BC₂¹⁶⁺ as an equilateral triangle: a lower bound from the local energy of a combination of Slater functions

An electron moves around these fixed nuclei, with positions (x, y, z) in bohr:
  1: charge 5 at (0.336, 0, 0)
  2: charge 6 at (−0.097, 0.25, 0)
  3: charge 6 at (−0.097, −0.25, 0)
E is the ground-state energy. In atomic units, without the constant repulsion between the nuclei, H = −∇²/2 + V, where V is the sum over the nuclei of −(charge)/(distance from the nucleus). Write Δ for ∇².
A variational calculation with many Gaussians gives E ≈ −44.512 (computed). The task is to prove a lower bound without a basis set.

Terms that are alike share a coefficient, and are written as sums:
  Σ is over all the nuclei
  Σ_A is over nucleus 1
  Σ_B is over nuclei 2 and 3
  Σ_K is over the pairs (1, 2) and (1, 3), 0.50 apart
  Σ_L is over the pair (2, 3), 0.50 apart
  Σ_T is over the triple (1, 2, 3)
Inside a sum, a, b and d are the electron's distances from the first, second and third nucleus. So |∇a| = 1 and Δa = 2/a, and c = ∇a·∇b is the cosine of the angle between the directions to the two nuclei. Also r² = x² + y² + z².

For a positive function P, which may have cusps but no kink across a surface, the local energy of φ = P is
  W = Hφ/φ = V − ΔP/(2P).
For any state ψ, integration by parts gives ⟨ψ|H − W|ψ⟩ = ∫|∇ψ − ψ∇φ/φ|²/2 ≥ 0, so E ≥ inf W (Barta's inequality). If P is a linear combination of fixed functions, W ≥ a given bound is one linear constraint on the coefficients for each point, so the best bound comes from linear programs, and needs no integrals. Only a few constraints are active. Adding a multiple of f to P changes W at the rate ((V − W)f − Δf/2)/P. The sum of these rates, weighted by the active constraints' Lagrange multipliers, is the rate at which the best bound starts to change, so it gives the coefficient's sign. The exception is an f that outgrows P far away, as a negative coefficient would then make P negative. Limits are for ε → 0⁺. Where W diverges, the constraint is that its leading coefficient is not negative, and the rates are those of that coefficient. The rates use the printed coefficients. Multipliers and optimized values are only computed. The multipliers add up to 1, apart from those where W diverges, and negligible ones are left out. “Proved” means that P > 0 and W ≥ the bound were verified for all configurations by interval arithmetic on boxes, with 1/r as a coordinate far away, and with each pole bounded through its coefficient. Proved bounds are rounded down, and the gaps and their percentages come from the bounds and E as printed.

Far away, W tends to −k²/2 if P falls off as exp(−kr), so the bound can only approach E if k ≤ √(−2E) ≈ 9.44. Start with equal orbitals on all the nuclei, P = Σ(exp(−8.8a)). At a nucleus, W has a pole with coefficient 8.8/P minus the charge. For one nucleus of each kind:
  nucleus 1: P ≈ 1.025, coefficient 3.585
  nucleus 2: P ≈ 1.025, coefficient 2.585
No pole is negative, and E ≥ −68 is proved, which leaves a gap of 23 to the computed E. W is lowest at (0.03, 0, 0), 0.28 from nuclei 2 and 3, which is constraint (1).

Each new term comes from a scan of simple ones, with exponents and constants sized from the variational calculation. Every candidate in turn is added, with all the coefficients roughly optimized, and is set aside if that fails or makes them very large. One of the rest is picked by how close its bound comes to the computed E, with a penalty for a long formula. The other candidates shown are sampled afterwards, favouring those that gain, but leaving out any that beat it or nearly tie. Pairs of the candidates shown are tried too, though some may be skipped. A pair is kept only if it looks clearly better than those tried that include the term picked and have no tiny coefficient. The search also tries dropping a term that it added earlier. These tries are reported only when they are adopted.

Round 1. About 70 candidates are tried for a term βf, including these:
  f = Σ_A(a² exp(−30a)), Δf = Σ_A((6 − 180a + 900a²) exp(−30a)).
  f = Σ_A(a exp(−8.8a)), Δf = Σ_A((2/a − 35.2 + 77.44a) exp(−8.8a)). It outgrows P far away, so β ≥ 0.
  f = y² exp(−15√(0.05 + r²)), Δf = (2 + 225r²y²/(0.05 + r²) + 15r²y²/((0.05 + r²)√(0.05 + r²)) − 105y²/√(0.05 + r²)) exp(−15√(0.05 + r²)).
  f = Σ_L(b² exp(−8.8a) + a² exp(−8.8b)), Δf = Σ_L((6 − 17.6b²/a + 77.44b² − 35.2bc) exp(−8.8a) + (6 − 17.6a²/b + 77.44a² − 35.2ac) exp(−8.8b)). It outgrows P far away, so β ≥ 0.
  f = z² exp(−15√(0.05 + r²)), Δf = (2 + 225r²z²/(0.05 + r²) + 15r²z²/((0.05 + r²)√(0.05 + r²)) − 105z²/√(0.05 + r²)) exp(−15√(0.05 + r²)).
  f = Σ_T(exp(−3a − 3b − 3d)).
With all the coefficients optimized again:
  f | rate at (1) | best β | bound
  Σ_A(a² exp(−30a)) | −0.0073 | −190 | −66.2
  Σ_A(a exp(−8.8a)) | 1.4 | 3.7 | −64.9
  y² exp(−15√(0.05 + r²)) | −0.14 | −16 | −65.5
  Σ_L(b² exp(−8.8a) + a² exp(−8.8b)) | −4.2 | no gain (meaning under about 1% of what is left to gain)
  z² exp(−15√(0.05 + r²)) | −0.14 | −6.3 | −66.5
  Σ_T(exp(−3a − 3b − 3d)) | 12 | 10 | −49.8
Keep Σ_T(exp(−3a − 3b − 3d)), so that P = Σ(exp(−8.8a)) + β Σ_T(exp(−3a − 3b − 3d)).
With β = 10, E ≥ −49.9 is proved, which leaves a gap of 5.4.
At the optimum, the active constraint is:
  (1) (−0.33, 0.16, 0), 0.25 from nucleus 2: multiplier 1

Round 2. About 70 candidates are tried for a term γf, including these:
  f = Σ_K(a² exp(−8.8b)), Δf = Σ_K((6 − 17.6a²/b + 77.44a² − 35.2ac) exp(−8.8b)). It outgrows P far away, so γ ≥ 0.
  f = Σ_T(abd exp(−3a − 3b − 3d)).
  f = Σ_A(exp(−8.8a)/(0.5 + a)), Δf = Σ_A((−17.6/(a(0.5 + a)) + 77.44/(0.5 + a) − 2/(a(0.5 + a)²) + 17.6/(0.5 + a)² + 2/(0.5 + a)³) exp(−8.8a)).
  f = Σ_B(a exp(−8.8a)), Δf = Σ_B((2/a − 35.2 + 77.44a) exp(−8.8a)). It outgrows P far away, so γ ≥ 0.
  f = Σ_A(a exp(−15a)), Δf = Σ_A((2/a − 60 + 225a) exp(−15a)).
  f = z² exp(−15√(0.05 + r²)).
With all the coefficients optimized again:
  f | rate at (1) | best γ | bound
  Σ_K(a² exp(−8.8b)) | 3.1 | 0.22 | −49.3
  Σ_T(abd exp(−3a − 3b − 3d)) | 0.067 | 16 | −49.3
  Σ_A(exp(−8.8a)/(0.5 + a)) | −0.20 | no gain
  Σ_B(a exp(−8.8a)) | 2.2 | 1.3 | −48.1
  Σ_A(a exp(−15a)) | −0.0056 | no gain
  z² exp(−15√(0.05 + r²)) | −0.0058 | −73 | −49.4
Keep Σ_B(a exp(−8.8a)), so that P = Σ(exp(−8.8a)) + β Σ_T(exp(−3a − 3b − 3d)) + γ Σ_B(a exp(−8.8a)).
With γ = 1.3 and β = 8.7, E ≥ −48.2 is proved, which leaves a gap of 3.7.
At the optimum, the active constraints are:
  (1) (−0.32, 0, 0), 0.34 from nuclei 2 and 3: multiplier 1
  (2) (ε − 0.097, 0.25, 0), on nucleus 2: the coefficient of 1/ε in W, multiplier 1.5

Round 3. So far k = 8.8. Try other values in P = Σ(exp(−ka)) + β Σ_T(exp(−ka/3 − kb/3 − kd/3)) + γ Σ_B(a exp(−ka)), with k/3 rounded up to two digits, optimizing the coefficients for each:
  k = 6.7: −54.1
  k = 7.5: −49.3
  k = 8.2: −47.7
  k = 8.8: −48.1
  k = 9.4: −51.0
Keep k = 8.2, so that P = Σ(exp(−8.2a)) + β Σ_T(exp(−2.8a − 2.8b − 2.8d)) + γ Σ_B(a exp(−8.2a)).
With γ = 0.7 and β = 5.6, E ≥ −47.7 is proved, which leaves a gap of 3.2.
At the optimum, the active constraints are:
  (1) (−0.149, 0.145, 0), 0.12 from nucleus 2: multiplier 0.8
  (2) (−0.24, 0, 0), 0.29 from nuclei 2 and 3: multiplier 0.2

Round 4. About 70 candidates are tried for a term δf, including these:
  f = Σ_K(exp(−1.64a − 6.56b)), Δf = Σ_K((−3.28/a − 13.12/b + 2.6896(17 + 8c)) exp(−1.64a − 6.56b)).
  f = Σ_L(exp(−8.2b)/(0.5 + a) + exp(−8.2a)/(0.5 + b)), Δf = Σ_L((−16.4/(a(0.5 + b)) + 67.24/(0.5 + b) − 2/(b(0.5 + b)²) + 16.4c/(0.5 + b)² + 2/(0.5 + b)³) exp(−8.2a) + (−16.4/(b(0.5 + a)) + 67.24/(0.5 + a) − 2/(a(0.5 + a)²) + 16.4c/(0.5 + a)² + 2/(0.5 + a)³) exp(−8.2b)).
  f = Σ_K(exp(−6.56a − 1.64b)), Δf = Σ_K((−13.12/a − 3.28/b + 2.6896(17 + 8c)) exp(−6.56a − 1.64b)).
  f = Σ_L(b² exp(−8.2a) + a² exp(−8.2b)), Δf = Σ_L((6 − 16.4b²/a + 67.24b² − 32.8bc) exp(−8.2a) + (6 − 16.4a²/b + 67.24a² − 32.8ac) exp(−8.2b)). It outgrows P far away, so δ ≥ 0.
  f = Σ_B(exp(−15a)), Δf = Σ_B((225 − 30/a) exp(−15a)).
With all the coefficients optimized again:
  f | rates at (1), (2) | weighted sum | best δ | bound
  Σ_K(exp(−1.64a − 6.56b)) | 0.095, −1.4 | −0.20 | no gain
  Σ_L(exp(−8.2b)/(0.5 + a) + exp(−8.2a)/(0.5 + b)) | 7.6, 0.13 | 6.1 | 0.70 | −46.4
  Σ_K(exp(−6.56a − 1.64b)) | −1.9, −0.86 | −1.7 | −0.36 | −47.1
  Σ_L(b² exp(−8.2a) + a² exp(−8.2b)) | −3.7, −2.5 | −3.5 | no gain
  Σ_B(exp(−15a)) | −3.1, −3.7 | −3.2 | −0.033 | −47.6
Keep Σ_L(exp(−8.2b)/(0.5 + a) + exp(−8.2a)/(0.5 + b)), so that P = Σ(exp(−8.2a)) + β Σ_T(exp(−2.8a − 2.8b − 2.8d)) + γ Σ_B(a exp(−8.2a)) + δ Σ_L(exp(−8.2b)/(0.5 + a) + exp(−8.2a)/(0.5 + b)).
With δ = 0.7, γ = 1.7 and β = 8, E ≥ −46.5 is proved, which leaves a gap of 2.0.
At the optimum, the active constraints are:
  (1) (0.25, 0.25, 0), 0.26 from nucleus 1: multiplier 0.52
  (2) (0.007, 0.277, 0), 0.11 from nucleus 2: multiplier 0.48

Round 5. About 70 candidates are tried for a term ηf, including these:
  f = Σ_K((a + b)² exp(−4.1a − 4.1b)), Δf = Σ_K((4(a + b)/a − 8.2(a + b)²/a + 4(a + b)/b − 8.2(a + b)²/b + 4(1 + c) − 32.8(1 + c)(a + b) + 33.62(1 + c)(a + b)²) exp(−4.1a − 4.1b)). It outgrows P far away, so η ≥ 0.
  f = Σ_L(ab exp(−7.5a − 7.5b)), Δf = Σ_L((2a/b + 2b/a − 15a(2 + c) − 15b(2 + c) + 2c + 112.5ab(1 + c)) exp(−7.5a − 7.5b)).
  f = Σ_K(exp(−8.2a)/(0.5 + b)), Δf = Σ_K((−16.4/(a(0.5 + b)) + 67.24/(0.5 + b) − 2/(b(0.5 + b)²) + 16.4c/(0.5 + b)² + 2/(0.5 + b)³) exp(−8.2a)).
  f = Σ_K(a exp(−8.2b)), Δf = Σ_K((2/a − 16.4a/b + 67.24a − 16.4c) exp(−8.2b)).
  f = exp(−15√(0.2 + r²)), Δf = (225r²/(0.2 + r²) + 15r²/((0.2 + r²)√(0.2 + r²)) − 45/√(0.2 + r²)) exp(−15√(0.2 + r²)).
  f = Σ_B(exp(−8.2a)/(0.5 + a)), Δf = Σ_B((−16.4/(a(0.5 + a)) + 67.24/(0.5 + a) − 2/(a(0.5 + a)²) + 16.4/(0.5 + a)² + 2/(0.5 + a)³) exp(−8.2a)).
With all the coefficients optimized again:
  f | rates at (1), (2) | weighted sum | best η | bound
  Σ_K((a + b)² exp(−4.1a − 4.1b)) | 0.901, −1.03 | −0.026 | no gain
  Σ_L(ab exp(−7.5a − 7.5b)) | −0.0045, −0.0025 | −0.0035 | no gain
  Σ_K(exp(−8.2a)/(0.5 + b)) | −0.39, −2.2 | −1.3 | −0.10 | −46.37
  Σ_K(a exp(−8.2b)) | −1.0, −1.1 | −1.0 | −0.12 | −46.38
  exp(−15√(0.2 + r²)) | −0.0031, −0.0075 | −0.0052 | −160 | −46.18
  Σ_B(exp(−8.2a)/(0.5 + a)) | −2.6, 4.7 | 0.90 | 0.15 | −46.38
Keep exp(−15√(0.2 + r²)), so that P = Σ(exp(−8.2a)) + β Σ_T(exp(−2.8a − 2.8b − 2.8d)) + γ Σ_B(a exp(−8.2a)) + δ Σ_L(exp(−8.2b)/(0.5 + a) + exp(−8.2a)/(0.5 + b)) + η exp(−15√(0.2 + r²)).
With η = −160, δ = 1.6, γ = 2.7 and β = 13, E ≥ −46.21 is proved, which leaves a gap of 1.7.
At the optimum, the active constraints are:
  (1) (−0.27, 0, 0), 0.30 from nuclei 2 and 3: multiplier 0.66
  (2) (0.33, 0.17, 0), 0.17 from nucleus 1: multiplier 0.24
  (3) (−0.07, 0.3, 0), 0.057 from nucleus 2: multiplier 0.1

Round 6. About 70 candidates are tried for a term ζf, including these:
  f = Σ_A(exp(−15a)), Δf = Σ_A((225 − 30/a) exp(−15a)).
  f = exp(−15√(0.05 + r²)), Δf = (225r²/(0.05 + r²) + 15r²/((0.05 + r²)√(0.05 + r²)) − 45/√(0.05 + r²)) exp(−15√(0.05 + r²)).
  f = x² exp(−8.2√(0.05 + r²))/(0.05 + r²), Δf = (2/(0.05 + r²) − 57.4x²/((0.05 + r²)√(0.05 + r²)) − 14x²/(0.05 + r²)² + 67.24r²x²/(0.05 + r²)² + 41r²x²/((0.05 + r²)²√(0.05 + r²)) + 8r²x²/(0.05 + r²)³) exp(−8.2√(0.05 + r²)).
  f = Σ_A(exp(−30a)), Δf = Σ_A((900 − 60/a) exp(−30a)).
  f = Σ_L(exp(−4.1a − 4.1b)), Δf = Σ_L((−8.2/a − 8.2/b + 33.62(1 + c)) exp(−4.1a − 4.1b)).
  f = Σ_L(exp(−4.1a − 4.1b)/(a + b)), Δf = Σ_L((−8.2/(a(a + b)) − 8.2/(b(a + b)) + 33.62(1 + c)/(a + b) − 2/(a(a + b)²) − 2/(b(a + b)²) + 16.4(1 + c)/(a + b)² + 4(1 + c)/(a + b)³) exp(−4.1a − 4.1b)).
  f = Σ_L(ab exp(−7.5a − 7.5b)).
With all the coefficients optimized again:
  f | rates at (1), (2), (3) | weighted sum | best ζ | bound
  Σ_A(exp(−15a)) | −0.010, −3.0, −0.037 | −0.73 | −0.10 | −46.11
  exp(−15√(0.05 + r²)) | −0.086, −0.094, −0.16 | −0.095 | −1.4 | −46.06
  x² exp(−8.2√(0.05 + r²))/(0.05 + r²) | 1.6, 0.25, −0.15 | 1.1 | 0.16 | −46.04
  Σ_A(exp(−30a)) | −0.0000051, −2.1, −0.000055 | −0.50 | no gain
  Σ_L(exp(−4.1a − 4.1b)) | 1.2, −0.31, −1.2 | 0.60 | 0.29 | −46.06
  Σ_L(exp(−4.1a − 4.1b)/(a + b)) | 1.8, −0.50, −2.2 | 0.85 | 0.12 | −46.11
  Σ_L(ab exp(−7.5a − 7.5b)) | 0.024, −0.0041, −0.015 | 0.013 | 59 | −45.91
Keep Σ_L(ab exp(−7.5a − 7.5b)), so that P = Σ(exp(−8.2a)) + β Σ_T(exp(−2.8a − 2.8b − 2.8d)) + γ Σ_B(a exp(−8.2a)) + δ Σ_L(exp(−8.2b)/(0.5 + a) + exp(−8.2a)/(0.5 + b)) + η exp(−15√(0.2 + r²)) + ζ Σ_L(ab exp(−7.5a − 7.5b)).
With ζ = 60, η = −230, δ = 1.4, γ = 2.08 and β = 13.08, E ≥ −45.93 is proved, which leaves a gap of 1.4.
At the optimum, the active constraints are:
  (1) (0.07, 0.3, 0), 0.17 from nucleus 2: multiplier 0.69
  (2) (−0.02, 0, 0.17), 0.31 from nuclei 2 and 3: multiplier 0.19
  (3) (0.32, 0.2, 0), 0.20 from nucleus 1: multiplier 0.08
  (4) (−0.09, 0.27, 0), 0.021 from nucleus 2: multiplier 0.04

Round 7. About 70 candidates are tried for a term κf, including these:
  f = Σ_L(exp(−4.1a − 4.1b)).
  f = Σ_K(exp(−1.64a − 6.56b)).
  f = Σ_K((a² − b²) exp(−15a)), Δf = Σ_K((−90a + 30b²/a + 225a² − 225b² + 60bc) exp(−15a)).
  f = Σ_K(ab exp(−4.1a − 4.1b)), Δf = Σ_K((2a/b + 2b/a − 8.2a(2 + c) − 8.2b(2 + c) + 2c + 33.62ab(1 + c)) exp(−4.1a − 4.1b)). It outgrows P far away, so κ ≥ 0.
  f = y² exp(−8.2√(0.2 + r²))/(0.2 + r²), Δf = (2/(0.2 + r²) − 57.4y²/((0.2 + r²)√(0.2 + r²)) − 14y²/(0.2 + r²)² + 67.24r²y²/(0.2 + r²)² + 41r²y²/((0.2 + r²)²√(0.2 + r²)) + 8r²y²/(0.2 + r²)³) exp(−8.2√(0.2 + r²)).
  f = Σ_K(exp(−4.1a − 4.1b)/(a + b)), Δf = Σ_K((−8.2/(a(a + b)) − 8.2/(b(a + b)) + 33.62(1 + c)/(a + b) − 2/(a(a + b)²) − 2/(b(a + b)²) + 16.4(1 + c)/(a + b)² + 4(1 + c)/(a + b)³) exp(−4.1a − 4.1b)).
One more from the sample is left out, because its weighted sum of rates is unreliable.
With all the coefficients optimized again:
  f | rates at (1), (2), (3), (4) | weighted sum | best κ | bound
  Σ_L(exp(−4.1a − 4.1b)) | −0.27, 0.58, −0.28, −3.6 | −0.24 | −1.9 | −45.70
  Σ_K(exp(−1.64a − 6.56b)) | 1.4, −0.34, −0.27, 2.6 | 0.98 | 0.63 | −45.43
  Σ_K((a² − b²) exp(−15a)) | 0.042, 0.032, 1.5, −0.011 | 0.15 | 0.17 | −45.89
  Σ_K(ab exp(−4.1a − 4.1b)) | −0.022, 0.094, 0.14, −1.3 | −0.038 | no gain
  y² exp(−8.2√(0.2 + r²))/(0.2 + r²) | 0.080, −0.072, 0.011, −0.27 | 0.032 | 7.7 | −45.73
  Σ_K(exp(−4.1a − 4.1b)/(a + b)) | 1.6, −0.83, 0.80, −2.5 | 0.91 | 0.20 | −45.80
Keep Σ_K(exp(−1.64a − 6.56b)), so that P = Σ(exp(−8.2a)) + β Σ_T(exp(−2.8a − 2.8b − 2.8d)) + γ Σ_B(a exp(−8.2a)) + δ Σ_L(exp(−8.2b)/(0.5 + a) + exp(−8.2a)/(0.5 + b)) + η exp(−15√(0.2 + r²)) + ζ Σ_L(ab exp(−7.5a − 7.5b)) + κ Σ_K(exp(−1.64a − 6.56b)).
With κ = 0.6, ζ = 80, η = −200, δ = 0.78, γ = 0.8 and β = 11.8, E ≥ −45.45 is proved, which leaves a gap of 0.94.

In all, P = Σ(exp(−8.2a)) + 11.8 Σ_T(exp(−2.8a − 2.8b − 2.8d)) + 0.8 Σ_B(a exp(−8.2a)) + 0.78 Σ_L(exp(−8.2b)/(0.5 + a) + exp(−8.2a)/(0.5 + b)) − 200 exp(−15√(0.2 + r²)) + 80 Σ_L(ab exp(−7.5a − 7.5b)) + 0.6 Σ_K(exp(−1.64a − 6.56b))
gives E ≥ −45.45. The gap is 2.1% of the binding energy, −E.